TE gap above band 1 of a hexagonal photonic crystal of round holes, with plane group p6mm

Light in the plane of an infinite crystal obeys −∇·(∇H/ε) = (2πν)² H, for the field perpendicular to the plane, where ν is 1 over the vacuum wavelength. The cell is spanned by two unit vectors 120° apart. With centres in fractional coordinates, ε = 2 in a disc of radius 0.45 centred at (0, 0); and ε = 12 elsewhere. Bound max ν₁(k) and min ν₂(k) over the Brillouin zone.

Bounds, including that on |k|, are rounded outwards (lower ones down, upper ones up). So are the percentages that bound gap/midgap, which come from the printed bounds on ν.

Wave vectors are listed in the reciprocal basis, so exp(2πi G·r) is periodic for integers G = (h, j), and |G|² = (4/3)[h² + hj + j²]. The discs fill f = π×0.45²/(√3/2) ≈ 0.7346 of the cell. So 1/ε has mean 0.3894 and Fourier coefficients (5/12) × f F S, where F = 2J₁(x)/x at x = 2π|G| × radius, and S is the mean of exp(−2πi G·r) over the centres. These are the first few, with each entry calculated from unrounded values:

G | G² | x | F | S | coefficient
(1, 0) | 4/3 | 3.26 | 0.144 | 1 | 0.0441
(1, 1) | 4 | 5.65 | −0.116 | 1 | −0.0356
(2, 0) | 16/3 | 6.53 | −0.045 | 1 | −0.0136
(2, 1) | 28/3 | 8.64 | 0.063 | 1 | 0.0193
(3, 0) | 12 | 9.79 | 0.019 | 1 | 0.0059
(2, 2) | 16 | 11.31 | −0.038 | 1 | −0.0116
(3, 1) | 52/3 | 11.77 | −0.040 | 1 | −0.0121

Write [g] for a function's matrix in the kept plane waves. Ritz's method, with [1/ε], gives upper bounds. By Cauchy–Schwarz, multiplication by a positive g is at least the operator that is [1/g]⁻¹ on those waves and 0 on the rest. Apply that to g = 1/ε − 1/c, with a constant c > 12. The omitted waves then decouple and see ε = c. So replacing [1/ε] by 1/c + [1/g]⁻¹ gives lower bounds, so long as each omitted wave has |k + G|² ≥ cν².

For example, at k = (1/2, 0) keep the two waves with |k + G|² = 1/3, the next having 1. The better standing wave puts 0.7346 − 0.1058 of its squared gradient in the discs, so its Ritz value is ν² ≈ (1/3)×(0.6288/2 + 0.3712/12), and ν₁ ≤ 0.340. For ν = 0.212, c ≈ 22.25, and the replacement's smaller eigenvalue is 1/c + 1/(0.6288×2.1975 + 0.3712×26.049) ≈ 0.1354, at least ν²/|k|² ≈ 0.1348. So ν₁ ≥ 0.212 there.

Symmetry and time reversal leave 1/12 of the zone, a triangle with corners Γ = (0, 0), M = (1/2, 0) and K = (1/3, 1/3). There |k| ≤ 0.667, so c = (least omitted |G| − 0.667)²/0.61², rounded down, serves up to ν = 0.61. The usual inverse rule, [ε]⁻¹, is the limit c → ∞, which has no such guarantee. Where a coarse search puts the edges:

waves | next G² | c | ν₁ at K | ν₂ at M | ν₂ by the inverse rule | time
19 | 28/3 | 15.3 | [0.249, 0.360] | [0.339, 0.378] | 0.358 | 6 ms
61 | 76/3 | 51.2 | [0.276, 0.324] | [0.361, 0.375] | 0.363 | 11 ms
199 | 76 | 174 | [0.280, 0.295] | [0.3646, 0.3717] | 0.365 | 64 ms
595 | 676/3 | 552 | [0.2806, 0.2893] | [0.3663, 0.3701] | 0.366 | 0.7 s

With 595 waves, the symmetry points and corners have:

k | vacuum ν² | ν₁ | ν₂
Γ | 0, 4/3 (×6) | [0.000, 0.001] | [0.572, 0.581]
M | 1/3 (×2) | [0.253, 0.261] | [0.366, 0.371]
K | 4/9 (×3) | [0.280, 0.290] | [0.400, 0.406]

The quadratic form is convex in k. So on a triangle, the top Ritz value in the centre's lowest state is greatest at a corner, and bounds ν₁ from above. Five triangles give ν₁ ≤ 0.322:

corners | its ν there
Γ, M, (1/6, 1/6) | 0.109, 0.318, 0.179
(1/6, 1/6), (1/3, 1/12), (1/4, 1/4) | 0.181, 0.229, 0.258
(1/4, 1/4), (1/3, 1/12), K | 0.255, 0.242, 0.322
(1/3, 1/12), (5/12, 1/6), K | 0.253, 0.279, 0.314
(1/3, 1/12), M, (5/12, 1/6) | 0.245, 0.271, 0.282

For ν₂, take the lower-bound form, replace it by its tangent in k at the centre, and add a large penalty, of rank one, on its own lowest state there. The least eigenvalue is then at most ν₂², and concave in k, so it's least at a corner. Five triangles give ν₂ ≥ 0.335:

corners | its ν there
Γ, (1/4, 0), (1/6, 1/6) | 0.553, 0.462, 0.453
(1/6, 1/6), M, K | 0.435, 0.335, 0.354
(1/4, 0), (1/3, 1/12), (1/6, 1/6) | 0.464, 0.398, 0.461
(1/4, 0), (3/8, 0), (1/3, 1/12) | 0.462, 0.401, 0.402
(3/8, 0), M, (1/3, 1/12) | 0.400, 0.348, 0.401

Now bisect the worst cell repeatedly, each half keeping its parent's bound if that is better.

triangles | max ν₁ ≤ | min ν₂ ≥ | gap/midgap ≥ | time
1 + 1 | 0.356 | 0.304 | not proved | 0.4 s
5 + 5 | 0.322 | 0.335 | 3.9% | 2.2 s
20 + 20 | 0.290 | 0.365 | 22.9% | 8.4 s
80 + 80 | 0.290 | 0.366 | 23.1% | 35 s

So 0.290 < ν < 0.366 has no TE mode. Conversely ν₁ ≥ 0.2806 at K and ν₂ ≤ 0.3701 at M, which encloses both edges and limits the ratio to 27.6%. Before rounding, the cutoff's uncertainty in those two levels makes up nearly all of the enclosures' combined width. Those two Ritz states hold 71% and 9.7% of their electric energy where ε = 12.

TM modes fill this gap: band 2 runs from below 0.269 at K to above 0.391 at Γ.

With 301 waves and other sizes:

radius | max ν₁ | min ν₂
0.39 | [0.233, 0.239] | [0.319, 0.327]
0.43 | [0.259, 0.269] | [0.351, 0.359]
0.47 | [0.309, 0.331] | [0.377, 0.382]

Raising ε anywhere lowers every frequency, so 0.331 < ν < 0.351 stays free of TE modes even if each radius errs independently by up to 0.02.